Replacing the long-range repulsion in a C₁₂H₁₀ hydrocarbon with one square and one hexagon by a short-range lower bound

The molecule is C₁₂H₁₀, with the SMILES C=CC=C1C2=C(C=C2)C=CC1=C. Its 12 carbons, numbered in that order, have one π orbital each, and the 13 bonds are 1–2–…–8, 9–10–11–12, 4–11, 5–8 and 6–9. The Hamiltonian is H = −Σ tᵢⱼhᵢⱼ + U Σ nᵢ↑nᵢ↓ + Σ Vᵢⱼ(nᵢ − 1)(nⱼ − 1), where hᵢⱼ = Σσ (c†ᵢσ cⱼσ + h.c.) hops along a bond. The hopping tᵢⱼ is 2.6 eV on 1–2, 3–4, 9–10 and 11–12, 2.2 eV on 2–3, 4–5, 4–11, 6–9 and 10–11, and 2.4 eV on the other bonds, with U = 11.26 eV. The geometry is idealized as flat, with bonds of 1.4 Å, regular rings, radial bonds from the rings and 120° angles in the chains; 1–2–3–4 and 2–3–4–11 are trans. The last sum has each pair of atoms once. At r Å apart, Vᵢⱼ is Ohno's form U/√(1 + (Ur/14.4)²) rounded to 0.01 eV, which at the shortest distances gives 7.59 eV at 1.40 Å, 6.11 eV at 1.98 Å and 5.25 eV at 2.425 Å.

E₀ is the lowest energy of this finite Pariser–Parr–Pople model with 12 π electrons. How much of the repulsion can a short-range model keep, while staying below it as an operator?

Bounds are rounded outwards (lower ones down, upper ones up), and the uniform repulsion W is rounded down. Errors come from the printed numbers.

Up to one-body terms the repulsion is ½Σᵢⱼ Vᵢⱼnᵢnⱼ, with Vᵢᵢ = U. Some of its rows are:
atom 1: 11.26, 7.59, 5.25, 3.67, 3.28, 2.51, 2.44, 3.12, 2.20, 2.31, 2.87, 2.77
atom 2: 7.59, 11.26, 7.59, 5.25, 4.68, 3.28, 3.12, 4.26, 2.77, 2.87, 3.67, 3.28
atom 3: 5.25, 7.59, 11.26, 7.59, 5.25, 3.67, 3.16, 4.01, 3.28, 3.67, 5.25, 4.68
atom 4: 3.67, 5.25, 7.59, 11.26, 7.59, 5.25, 4.01, 4.81, 4.68, 5.25, 7.59, 5.25
atom 5: 3.28, 4.68, 5.25, 7.59, 11.26, 7.59, 6.11, 7.59, 5.25, 4.68, 5.25, 3.67
atom 6: 2.51, 3.28, 3.67, 5.25, 7.59, 11.26, 7.59, 6.11, 7.59, 5.25, 4.68, 3.28

Put xᵢ = nᵢ − 1, so that Σxᵢ = 0; all eigenvalues below are on such neutral vectors. If V − W is positive semidefinite on them, dropping ½x·(V − W)x can only lower the energy. This is Onsager's argument, and it leaves the repulsion W and a one-body potential. The simpler model's ground state, tried in the full H, also gives an upper bound. A uniform on-site W can be as large as V's least eigenvalue, 1.576 eV, whose charge pattern is (0.02, −0.08, 0.20, −0.47, 0.46, −0.39, 0.20, −0.22, 0.26, −0.24, 0.37, −0.11). With W = 1.57 eV, the dropped term's mean in H's numerical ground state is spread over V's eigenvectors as follows.

eigenvalue v | ⟨x²⟩ along it | ½(v − 1.57)⟨x²⟩
1.576 | 0.6412 | 0.002
2.153 | 0.5608 | 0.163
2.435 | 0.5851 | 0.253
2.879 | 0.5286 | 0.346
3.780 | 0.4703 | 0.520
4.451 | 0.3557 | 0.512
4.860 | 0.3861 | 0.635
7.334 | 0.2102 | 0.606
9.263 | 0.1504 | 0.579
15.603 | 0.0812 | 0.570
17.699 | 0.0625 | 0.504

A small semidefinite program then chooses, for each of three ranges, a W that is positive semidefinite on neutral vectors and makes that mean nearly least, and V − W ⪰ 0 is checked exactly after rounding. The longest-ranged W is not shown. The table has each entry where some W isn't 0.

atom or pair | V | W on-site | W up to one bond
1 | 11.26 | 5.84 | 5.50
2 | 11.26 | 0.47 | 3.09
3 | 11.26 | 2.79 | 4.47
4 | 11.26 | 1.19 | 3.59
5 | 11.26 | 1.22 | 3.92
6 | 11.26 | 0.16 | 3.31
7 | 11.26 | 3.35 | 4.03
8 | 11.26 | 1.98 | 5.43
9 | 11.26 | 2.75 | 5.42
10 | 11.26 | 2.48 | 4.73
11 | 11.26 | 0.14 | 3.13
12 | 11.26 | 4.78 | 4.23
1–2 | 7.59 | 0 | 0.84
2–3 | 7.59 | 0 | 0.96
3–4 | 7.59 | 0 | 1.26
4–5 | 7.59 | 0 | 0.94
4–11 | 7.59 | 0 | 0.90
5–6 | 7.59 | 0 | 0.75
5–8 | 7.59 | 0 | 1.58
6–7 | 7.59 | 0 | 0.49
6–9 | 7.59 | 0 | 1.42
7–8 | 7.59 | 0 | 1.59
9–10 | 7.59 | 0 | 1.94
10–11 | 7.59 | 0 | 0.97
11–12 | 7.59 | 0 | 0.54

Each interacting model's energy is certified by Barta's inequality in Lieb's cone of spin-reflection-positive states, in about 9.3 s. The best determinant found, which breaks spin symmetry with |n↑ − n↓| up to 0.59, gives −24.325 eV, which is 1.484 eV above the last row's upper bound. Errors are measured from that bound, as shares of this correlation energy.

W | largest eigenvalue of V − W | dropped term's mean in H's state | Σ⟨nᵢ↑nᵢ↓⟩ in the simpler model | E₀ ≥ | E₀ ≤ | lower bound's error
none (Hartree) | 17.70 | 7.855 | degenerate | −35.704 | – | 667%
uniform on-site | 16.13 | 4.690 | 2.54 | −31.459 | −24.458 | 381%
on-site | 15.38 | 3.477 | 2.37 | −30.018 | −24.788 | 284%
up to one bond | 11.74 | 1.493 | 2.19 | −27.488 | −25.566 | 113%
up to two bonds | 5.88 | 0.793 | 2.10 | −26.648 | −25.757 | 57%
all of V | 0.00 | 0.000 | 2.02 | −25.810 | −25.809 | –

Cutting V off in the fluctuations x, while keeping the one-body potential, isn't safe. Taking U alone or U and the bonds' Vᵢⱼ as W leaves least eigenvalues of −9.68 and −11.46 eV in V − W, and gives energies of about −15.365 and −41.524 eV, the first of which is above E₀.